Delsarte–Yudin and Cohn–Woo three-point bounds for 15 particles on the sphere S³ with the long-range repulsion −√r

N = 15 classical particles lie on the unit sphere in ℝ⁴, and r is the chord between two. The energy E sums −√r over all 105 pairs, and E₀ is its minimum.

Bounds are rounded outwards (lower ones down, upper ones up). The percentages that pairs and triples leave or close come from the printed bounds.

With t = x·y = 1 − r²/2, a pair has f(t) = −(2 − 2t)^(1/4). The zonal polynomials of S³ are P₁ = t, P₂ = (4t² − 1)/3, P₃ = 2t³ − t, P₄ = (16t⁴ − 12t² + 1)/5, P₅ = (16t⁵ − 16t³ + 3t)/3, … By the addition theorem, each structure factor S_k = 1 + (2/15) Σ_pairs P_k(t) is a sum of squares. For h = Σ c_k P_k,
E = 112.5 c₀ − 7.5 h(1) + Σ_pairs (f − h) + 7.5 Σ_(k≥1) c_k S_k,
so E₀ ≥ 112.5 c₀ − 7.5 h(1) if h ≤ f and c₁, c₂, … ≥ 0.

Where should h touch f? The uniform moments are ⟨t^j⟩ = 0, 1/4, 0, 1/8, 0, … If S₁ to S_m vanished, a particle's 14 partners would have Σ t^j = 15⟨t^j⟩ − 1 = −1, 11/4, −1, 7/8, −1, … up to j = m. Rule m, the Gauss or Radau quadrature for these sums, puts w partners at each root t of a polynomial. As f's derivatives are nonnegative, its Hermite interpolant there is an h ≤ f. Each has c_k ≥ 0, and proves E₀ ≥ 7.5 Σ w f. The last column is the rule's own 1 + Σ w P_(m+1)(t), which no real configuration can make negative. All entries are calculated from the unrounded t and w.
m | polynomial | t (w) | f(t) | lower bound | S_(m+1)
1 | 14t + 1 | −1/14 (14) | −1.210 | −127.04 | −3.6
2 | (t + 1)(52t − 7) | −1 (2.54), 0.135 (11.46) | −1.414, −1.147 | −125.530 | −3.0
3 | 40t² + 12t − 7 | −0.594 (5.76), 0.294 (8.24) | −1.336, −1.090 | −125.0903 | −0.30
4 | (t + 1)(42t² + 10t − 7) | −1 (0.3), −0.544 (5.76), 0.306 (7.94) | −1.414, −1.326, −1.085 | −125.0753 | 2.4
At m = 5, 2t³ + 12t² + 3t − 2 has a root outside (−1, 1). Rule 4 has S₆ = 2.6, S₇ = −0.79, S₈ = 0.77, S₉ = 1.1, S₁₀ = 1.4. Imposing S_k ≥ 0 up to k = 18 gives −125.07353.

For an explicit h of degree 4, round the nodes to −1, −0.5, −0.5, 0.3, 0.3 (doubled where h is tangent). Calculated unrounded and shown to 6 decimals, f's divided differences are
order 0: −1.414214, −1.316074, −1.316074, −1.087757, −1.087757
order 1: 0.196279, 0.219346, 0.285396, 0.388485
order 2: 0.046133, 0.082563, 0.128861
order 3: 0.028023, 0.057873
order 4: 0.022962
h = −1.414214 + 0.196279(t + 1) + 0.046133(t + 1)(t + 0.5) + 0.028023(t + 1)(t + 0.5)² + 0.022962(t + 1)(t + 0.5)²(t − 0.3)
= −1.189584 + 0.297637t + 0.117104t² + 0.067058t³ + 0.022962t⁴
= −1.157438 + 0.331166 P₁ + 0.100744 P₂ + 0.033529 P₃ + 0.007176 P₄.
Here f − h = (t + 1)(t + 0.5)²(t − 0.3)² f⁽⁵⁾(ξ)/120 ≥ 0, h(1) = −0.68482 and E₀ ≥ −125.076.

Could real particles follow rule 4? Call its shells A, B, C. The polynomials ℓ_a = Σ ℓ_ak P_k that are 1 on shell a and 0 on the others are 0.14 + 0.4 P₁ + 1.26 P₂, 0.145 − 1.7901 P₁ − 1.9351 P₂, 0.715 + 1.3901 P₁ + 0.6751 P₂. Sums of their products would be uniform averages, so a pair in shell c, at t, would carry 15 Σ ℓ_ak ℓ_bk P_k(t)/n_k − ℓ_a(1)δ_bc − ℓ_b(1)δ_ac triangles with the other sides a and b, where n_k = 1, 4, 9 counts harmonics. The table uses the unrounded t and ℓ, and takes each triangle on one of its sides.
ab on c | Gram determinant | count
AA on A | −4 | −1.26
AB on A | −2.385 | 2.506
AC on A | −0.481 | −1.946
BB on A | −1.185 | −5.46
BC on A | −0.057 | 8.709
CC on A | −0.375 | 1.181
BB on B | −0.211 | 1.32
BC on B | 0.495 | 3.72
CC on B | 0.414 | 3.771
CC on C | 0.776 | 4.168
The count is negative for AA on A, AC on A and BB on A. The count is positive, although a negative determinant forbids the triangle, for AB on A, BC on A, CC on A and BB on B.

For three distinct particles x, y, z let u = x·y, v = x·z, p = y·z − uv and q = (1 − u²)(1 − v²). The zonal polynomials of the azimuths about x become Q₀ = 1, Q₁ = p, Q₂ = (3p² − q)/2, Q₃ = (5p³ − 3pq)/2, Q₄ = (35p⁴ − 30p²q + 3q²)/8, Q₅ = (63p⁵ − 70p³q + 15pq²)/8, … Averaged over triples, M_k[i, j] = 13⟨u^i v^j Q_k⟩ + ⟨u^(i+j) (1 − u²)^k⟩ is positive semidefinite, by the same addition theorem, and the Gram determinant requires q ≥ p². A semidefinite program adds this up to total degree D, and interval arithmetic verifies its bound.
D | moments | nearest shells t (w) with w > 0.06, uncertified | lower bound | seconds
8 | 40 | −0.76 (1.6), −0.48 (4.5), 0.3 (6.3), 0.36 (1.6) | −125.07122 | 0.3
10 | 66 | −0.74 (1.8), −0.5 (4.1), 0.09 (1.2), 0.32 (6.9), 0.54 (0.1) | −125.06748 | 1.4
12 | 101 | −0.73 (1.9), −0.52 (3.5), −0.24 (0.7), 0.14 (1.5), 0.33 (6.4) | −125.06611 | 3.5
14 | 146 | …, −0.58 (1.9), −0.46 (2.1), 0.01 (1.1), 0.26 (2.6), 0.35 (4.6) | −125.064961 | 10
16 | 203 | …, −0.5 (3.3), −0.08 (0.4), 0.06 (1), 0.29 (4.1), 0.36 (2.9) | −125.064665 | 30
At D = 16 the partners aren't all resolved into sharp shells. Each t is a group's mean, and the rms spread about the means is 0.03.

The best of 1000 numerical descents has, numerically, 2 kinds of site (9 + 6). Its pairs lie at t = −0.707 (×18), −1/2 (×24), 0 (×9), 1/4 (×18), 0.354 (×36), where f = −1.359, −1.316, −1.189, −1.107, −1.066 (at the unrounded t). Its verified energy gives −125.064665 ≤ E₀ ≤ −125.064524. Random positions average −120.815, so the correlation energy (the amount that the upper bound saves) is 4.250. Pairs alone leave 0.21% of the correlation energy. Triples close 25.6% of that at D = 8, 67.2% at D = 10, 82.4% at D = 12, 95.1% at D = 14 and 98.4% at D = 16, leaving 0.0033%.

At D = 10 the gain over pairs (uncertified) falls to 17% without M₁, 38% without M₂ and 93% without M₃. It stays above 95% without any one of q ≥ p², M₀, M₄ and M₅. At D = 16, S₁ to S₈ are 0, 0, 0.0023, 0.031, 2.7, 1.6, 0.16, 0.62 in the relaxed optimum (where 0 means under 10⁻⁴) and 0, 0, 0.0022, 0.030, 2.7, 1.6, 0.16, 0.66 in the trial. On the trial, the certificate's slack comes from penalized triangles (59%), M₄ (24%), M₂ (13%) and smaller terms (4%). No pair's slack can exceed the gap, so interval bounds on it show that a ground state has every r ≥ 0.53.